Nine impenetrable particles of unequal masses

Point particles of masses 3, 3, 3, 4, 3, 3, 6, 6 and 6 keep that order in a hard box of length 1. H = −Σ(1/mᵢ)∂ᵢ², and ψ vanishes at every contact, so this is a billiard in a 9-simplex. Bound its ground energy E, in units of π².

Bounds are rounded outwards (lower ones down, upper ones up). Percentages come from the printed bounds.

Equal masses m are free fermions with E = 285/m, and adding mass lowers E, so 95/2 ≤ E ≤ 95.

Let s₀, …, s₉ be the gaps. Their product φ is positive, and its local energy Hφ/φ, whose minimum is a lower bound (Barta), is 2/(3s₀s₁) + 2/(3s₁s₂) + 2/(3s₂s₃) + 1/(2s₃s₄) + 2/(3s₄s₅) + 2/(3s₅s₆) + 1/(3s₆s₇) + 1/(3s₇s₈) + 1/(3s₈s₉). Apply AM–GM with the weights (8, 5, 6, 5, 6, 6, 4, 4, 6)/50. The resulting monomial is least at s = (8, 13, 11, 11, 11, 12, 10, 8, 10, 6)/100, so π²E ≥ 8×50³/(6⁶·8¹⁶·10²⁰·11³³·12¹²·13¹³·15⁵·18¹⁸·20⁵·24¹⁶·36⁶)^(1/50), or E ≥ 45.64.

Dropping the kinetic energy of every (k + 1)-th particle turns it into a wall that may stand anywhere. A block between walls costs e/length², and by Hölder the blocks together cost at least (Σ∛e)³. Unequal blocks are triangles and tetrahedra, certified by finite elements. Their e and all cube roots are rounded down.

k | frozen particles | blocks' masses and e | cost
1 | 1, 3, 5, 7, 9 | (3) 1/3; (4) 1/4; (3) 1/3; (6) 1/6 | (0.693 + 0.629 + 0.693 + 0.550)³ ≥ 16.87
1 | 2, 4, 6, 8 | (3) 1/3; (3) 1/3; (3) 1/3; (6) 1/6; (6) 1/6 | (0.693 + 0.693 + 0.693 + 0.550 + 0.550)³ ≥ 32.12
2 | 1, 4, 7 | (3, 3) 5/3; (3, 3) 5/3; (6, 6) 5/6 | (1.185 + 1.185 + 0.941)³ ≥ 36.29
2 | 2, 5, 8 | (3) 1/3; (3, 4) 1.450; (3, 6) 1.214; (6) 1/6 | (0.693 + 1.131 + 1.066 + 0.550)³ ≥ 40.70
2 | 3, 6, 9 | (3, 3) 5/3; (4, 3) 1.450; (6, 6) 5/6 | (1.185 + 1.131 + 0.941)³ ≥ 34.55
3 | 1, 5, 9 | (3, 3, 4) 4.237; (3, 6, 6) 3.054 | (1.618 + 1.450)³ ≥ 28.87
3 | 2, 6 | (3) 1/3; (3, 4, 3) 4.304; (6, 6, 6) 7/3 | (0.693 + 1.626 + 1.326)³ ≥ 48.42
3 | 3, 7 | (3, 3) 5/3; (4, 3, 3) 4.237; (6, 6) 5/6 | (1.185 + 1.618 + 0.941)³ ≥ 52.48
3 | 4, 8 | (3, 3, 3) 14/3; (3, 3, 6) 3.752; (6) 1/6 | (1.671 + 1.553 + 0.550)³ ≥ 53.75

Each particle moves in k of its k + 1 rows, so E ≥ 16.87 + 32.12 ≥ 48.99, E ≥ (36.29 + 40.70 + 34.55)/2 ≥ 55.77 and E ≥ (28.87 + 48.42 + 52.48 + 53.75)/3 ≥ 61.17. From above, try Πsᵃ, with a power a for each gap.

gap | adjacent Σ1/m | a | Σ(1/m)/(2a − 1) | mean s
s₀ | 1/3 | 5/4 | 2/9 | 3.5/37.5 = 0.093
s₁ | 1/3 + 1/3 = 2/3 | 3/2 | 1/3 | 4/37.5 = 0.107
s₂ | 1/3 + 1/3 = 2/3 | 3/2 | 1/3 | 4/37.5 = 0.107
s₃ | 1/3 + 1/4 = 7/12 | 3/2 | 7/24 | 4/37.5 = 0.107
s₄ | 1/4 + 1/3 = 7/12 | 3/2 | 7/24 | 4/37.5 = 0.107
s₅ | 1/3 + 1/3 = 2/3 | 3/2 | 1/3 | 4/37.5 = 0.107
s₆ | 1/3 + 1/6 = 1/2 | 3/2 | 1/4 | 4/37.5 = 0.107
s₇ | 1/6 + 1/6 = 1/3 | 5/4 | 2/9 | 3.5/37.5 = 0.093
s₈ | 1/6 + 1/6 = 1/3 | 5/4 | 2/9 | 3.5/37.5 = 0.093
s₉ | 1/6 | 1 | 1/6 | 3/37.5 = 0.080

With Σ(2a + 1) = 37.5 and the fourth column's sum, Dirichlet's integral gives π²E ≤ 36.5×35.5×(8/3)/4. A polynomial factor improves on it:

degree | terms | E ≤ | excess over 61.17 | time
0 | 1 | 87.53 | 43% | 8 ms
1 | 10 | 86.73 | 42% | 9 ms
2 | 55 | 80.40 | 31% | 20 ms
3 | 220 | 78.67 | 29% | 0.1 s

So 61.17 ≤ E ≤ 78.67, where the lower bound is that of k = 3. The last trial state has the mean gaps (0.090, 0.113, 0.113, 0.109, 0.109, 0.113, 0.103, 0.089, 0.089, 0.072).